Pairing of 16 active electrons in levels of a periodic 4×6 tight-binding lattice: quasi-spin bounds

Above three frozen levels, the model keeps three levels at ε = 0, 1, 2 (in model units), with room for Ω = 6, 2, 6 time-reversed pairs. All 16 electrons are paired (seniority 0). With p_j pairs in level j, and S₊ = Σ S_j₊ creating a pair in any state,
H = 2 p₂ + 4 p₃ − G S₊S₋, G = 0.4.
Bound the lowest energy E in this sector.

Bounds are rounded outwards (lower ones down, upper ones up), and the terms that go into them to the safe side. Gaps come from the printed numbers, unless stated otherwise.

The levels are quasi-spins 3, 1, 3, with S_j₊S_j₋ = p_j(Ω_j − p_j + 1). The Fermi sea p = (6, 2, 0) gives E ≤ 4 − 0.4·(6·1 + 2·1) = 0.8. The total quasi-spin is ≤ 7, so its Casimir gives S₊S₋ ≤ 8·7 = 56 and E ≥ 4 − 0.4·56 = −18.4. The state φ that attains 56 fills each level to 4/7, and has energy (4/7)·28 − 22.4 ≤ −6.40.

Schur complement. The state φ draws 8 of 14 places without replacement, so its energy variance is (8·6/13)·[104/14 − (28/14)²] ≤ 12.66. Orthogonal to φ the quasi-spin is ≤ 6, so S₊S₋ ≤ 7·6 and H ≥ 4 − 0.4·42 = −12.8. The lower root of (−6.4 − E)(−12.8 − E) = 12.66 gives E ≥ −14.39.

Cauchy–Schwarz. Here the hole ordering S₊S₋ = S₋S₊ + 2 does better. With weights w = 0.39, 0.18, 0.43 of sum 1, S₋S₊ ≤ Σ S_j₋S_j₊/w_j, so H ≥ Σ f_j(p_j) − 0.8 with convex f_j:
f₁ = −(0.4/0.39)(p + 1)(6 − p), increments −4.10, −2.05, 0, 2.05, 4.10, 6.15
f₂ = 2 p − (0.4/0.18)(p + 1)(2 − p), increments 2.00, 6.44
f₃ = 4 p − (0.4/0.43)(p + 1)(6 − p), increments 0.28, 2.14, 4.00, 5.86, 7.72, 9.58
The 8 smallest increments end at 4.00 (next: 4.10) and give p = (4, 1, 3), so E ≥ −10.257 − 2.445 + 0.837 − 0.8 ≥ −12.67.

Barta. No off-diagonal element of H is positive, so E is at least the least local energy Hψ/ψ of any ψ > 0. With the amplitude Π x_j^p_j on each placement of the 8 pairs, Hψ/ψ = Σ 2ε_j p_j − G[8 + (Σ p_j/x_j)(Σ (Ω_j − p_j) x_j)]. For x = 1, 0.77, 0.51, the five lowest of the 18 fillings p and the highest are
(6, 2, 0): 4 − 0.4·(8 + 8.598·3.06) ≥ −9.73
(2, 0, 6): 24 − 0.4·(8 + 13.765·5.54) ≥ −9.71
(0, 2, 6): 28 − 0.4·(8 + 14.3622·6) ≥ −9.67
(1, 1, 6): 26 − 0.4·(8 + 14.064·5.77) ≥ −9.66
(6, 1, 1): 6 − 0.4·(8 + 9.26·3.32) ≥ −9.50
(3, 2, 3): 16 − 0.4·(8 + 11.48·4.53) ≥ −8.01
So E ≥ −9.73.

Two-level pieces. Write H as a sum of two pieces, each with one step of the spectrum and a share of G, so that E is at least the sum of their minima. With q pairs above level k, a piece is tridiagonal in q, for two quasi-spins that Perron–Frobenius makes maximal.
k | piece | quasi-spins | q | lowest ≥
1 | 2 q − 0.196 S₊S₋ | 3, 4 | 2 to 8 | −3.118
2 | 2 q − 0.204 S₊S₋ | 4, 3 | 0 to 6 | −5.854
Piece 1 has diagonal (0.08, 0.512, 1.728, 3.728, 6.512, 10.08, 14.432) and off-diagonal −0.196·(√108, √200, √240, √216, √140, √48). Shifted by 3.118, its pivots are 3.20, 2.33, 1.55, 0.906, 0.474, 1.85, 17 > 0.
Piece 2 has diagonal (−1.632, −2.08, −1.712, −0.528, 1.472, 4.288, 7.92) and off-diagonal −0.204·(√48, √140, √216, √240, √200, √108). Shifted by 5.854, its pivots are 4.22, 3.30, 2.38, 1.54, 0.858, 0.442, 3.6 > 0.
Summing both, E ≥ −8.972.

The projected BCS state (S₁₊ + 0.7 S₂₊ + 0.48 S₃₊)⁸|0⟩/8! has a squared norm of about 19.9, the t⁸ coefficient of (1 + t)⁶ (1 + 0.49 t)² (1 + 0.2304 t)⁶. It has ⟨p⟩ ≈ 4.52, 1.17, 2.30 and, from unrounded values, Σ 2ε_j⟨p_j⟩ ≤ 11.56615 and ⟨S₊S₋⟩ ≥ 50.5198, so E ≤ 11.56615 − 0.4·50.5198 ≤ −8.6417. Barta's least and greatest local energies Hψ/ψ for a converged ψ > 0 (18 components, 10 ms) give −8.6463 ≤ E ≤ −8.6462, with ⟨p⟩ ≈ 4.53, 1.18, 2.30. That upper bound is a gain of 9.4462 on the sea, of which this projected state misses 0.048%.

The column G = 0.4 gives the gap from each lower bound above to −8.6462, as a share of that gain. The other two use their own gains, and retuned, unrounded bounds.
method | G = 0.1 | G = 0.4 | G = 1.6 | time
Casimir | 1784% | 103% | 17% | <1 ms
Schur | 1660% | 61% | 0.82% | <1 ms
Cauchy–Schwarz | 9.4% | 43% | 28% | 30 ms
Barta | 241% | 11% | 0.48% | 20 ms
two-level pieces | 124% | 3.4% | 0.12% | 6 ms